Weighted cluster bounds for the Hubbard model on the simple cubic lattice at n = 1

Spin-½ electrons move on an infinite three-dimensional lattice. The bond vectors, in the lattice basis, are (1,0,0), (0,1,0), (0,0,1). Each site has six bonds.

  H = −Σ_bonds t T_ij + Σ_sites (U/2) q_i²,

with T_ij = Σ_σ (c†_iσ c_jσ + h.c.) and q_i = n_i − 1. Here t = 1 and U = 5. There is n = 1 electron per site, and e is the ground-state energy per site. How well do clusters of 2 to 8 sites, and stars, bound e from below?

Bounds are rounded outwards (lower ones down, upper ones up), and levels are rounded down unless marked “about”; a tiny safety margin can shift even round values. Gaps and percentages come from the printed numbers.

Single bonds. Sharing each site's terms equally among its bonds writes H as a sum of two-site operators h.
  3 per cell: h = −T_12 + (5/12)(q_1² + q_2²). Its covalent and even ionic singlets form [[0, −2], [−2, 5/6]]. With N = 0 to 4 electrons the lowest levels are 5/6, −7/12, 5/12 − (1/12)√601 ≥ −1.6263, −7/12 and 5/6.
The minima add, so e ≥ 3 × (−1.6263) = −4.8789.

Stars. Give each site its own terms and half of each of its bonds. Its neighbours then enter through a single orbital 2, with hopping ½√(Σt²).
  Σt² = 6 × 1², so h = −√1.5 T_12 + 2.5 q_1², with lowest levels 2.5, −0.5, −1.5, −0.5 and 2.5 for N = 0 to 4.
So e ≥ −1.5000.

Upper bounds come from trial states. Uncorrelated sites, filled at random so as to minimize just the on-site terms, have energy 0. A Hartree–Fock state in a doubled cell (local spins up to 0.35, hardly any net spin) gives e ≤ −0.9527. Separate rods holding 2/3 of the bonds, in matrix-product states of bond dimension 50, give e ≤ −0.7181. A gap is the distance from a lower bound to −0.9527, relative to the energy 0.9527 gained over the uncorrelated sites.

Anderson's clusters. Averaging a ground state over the lattice's symmetries keeps its energy and gives equivalent terms equal means. So if a cluster operator h has the same total coefficient, for each type of term, as one cell of H, then e = ⟨h⟩, which is at least the lowest level λ of h over all sectors of particle number and Sᶻ. Particle–hole symmetry makes a chemical potential unnecessary. A cluster's means refer to the lowest state of h, or to a mixture if there are several. The table gives the lower bound on e when each total is shared equally, and when the shares are optimized. Sites are named by position, so 100 is the site at (1,0,0).
row | sites | shape | bonds | largest sector | equal weights | optimized | gap | seconds
(a) | 000 001 010 | path | 2 | 9 | −3.3126 | −3.1730 | 233% | <0.1
(b) | 000 001 010 011 | 4-ring | 4 | 36 | −2.2393 | −2.2393 | 135% | <0.1
(c) | 000 001 010 100 | star | 3 | 36 | −2.7110 | −2.4328 | 155% | <0.1
(d) | 000 001 010 011 100 | 4-ring, one dangling site | 5 | 100 | −2.4006 | −2.1326 | 124% | 0.2
(e) | 001 010 011 012 021 | star | 4 | 100 | −2.3722 | −2.0001 | 110% | 0.1
(f) | 000 001 010 011 100 101 | two 4-rings | 7 | 400 | −2.2350 | −2.0657 | 117% | 0.3
(g) | 001 010 011 012 021 111 | star | 5 | 400 | −2.1462 | −1.7102 | 80% | 0.3
(h) | 000 001 010 011 100 101 110 | three 4-rings | 9 | 1225 | −2.0882 | −1.9685 | 107% | 0.6
(i) | 011 101 110 111 112 121 211 | star | 6 | 1225 | −1.9806 | −1.5001 | 57% | 0.7
(j) | 000 001 010 011 100 101 110 111 | six 4-rings | 12 | 4900 | −1.9378 | −1.9378 | 103% | 1
(k) | 011 012 101 110 111 112 121 211 | 4-ring, four dangling sites | 8 | 4900 | −2.0598 | −1.5001 | 57% | 5
With equal weights (d), (e) and (k) each lose to some smaller cluster. Optimized, (g) with 6 sites beats every equal-weight row. At equal size, optimized (e) beats (d), (g) beats (f), (i) beats (h) and (k) beats (j) despite having fewer bonds.

Number the sites as listed, from 1. Row (a) has bonds 12 13. Its optimized weights round to
  h = −3(T_12 + T_13)/2 + 2.5 q_1².
With 0, 1, 2, … electrons the lowest levels are about 2.50, −1.21, −3.173, −3.173, −3.173, −1.21, 2.50. The proved minimum gives e ≥ −3.1730.

Row (e) has bonds 13 23 34 35. Its optimized weights round to
  h = −3(T_13 + T_23 + T_34 + T_35)/4 + 2.5 q_3².
The levels are about 2.50, −0.70, −2.000, −2.000, −2.000, −2.000, −2.000, −2.000, −2.000, −0.70, 2.50. The proved minimum gives e ≥ −2.0001.

Row (g) has bonds 13 23 34 35 36. Its optimized weights round to
  h = −3(T_13 + T_23 + T_34 + T_35 + T_36)/5 + 2.5 q_3².
The levels are about 2.50, −0.58, −1.710, −1.710, −1.710, −1.710, −1.710, −1.710, −1.710, −1.710, −1.710, −0.58, 2.50. The proved minimum gives e ≥ −1.7102.

Row (i) has bonds 14 24 34 45 46 47. In its certificate, h is the sum over rows of the coefficient times the average of the operators.
operators | equal share | mean at equal shares (uncertified) | optimized coefficient, rounded
q_i², total 2.5:
  q_1², q_2², q_3², q_5², q_6², q_7² | 6/7 | 0.13 | 0
  q_4² | 1/7 | 0.45 | 2.5
The terms that leave no choice add −3(T_14 + T_24 + T_34 + T_45 + T_46 + T_47)/6.
The levels are about 2.50, −0.50, −1.500, −1.500, −1.500, −1.500, −1.500, −1.500, −1.500, −1.500, −1.500, −1.500, −1.500, −0.50, 2.50. The proved minimum gives e ≥ −1.5001. Equal weights let ⟨q_4²⟩ exceed ⟨q_1²⟩ by 0.32, and the optimum brings both to about 0.27.

Reweighting (i) gains 0.4805, or 47% of its gap at equal weights.

The gap 0.5474 of (i) splits among the terms of H by the difference of their uncertified means:
term | coefficient per site | mean in the bound | in the best trial state | part of the gap
T_ij | −3 | 0.7273 | 0.5326 | 0.584
q_i² | 2.5 | 0.2727 | 0.2580 | −0.037

Result: −1.5000 ≤ e ≤ −0.9527, a gap of 57%. The lower bound comes from the stars, as worked above.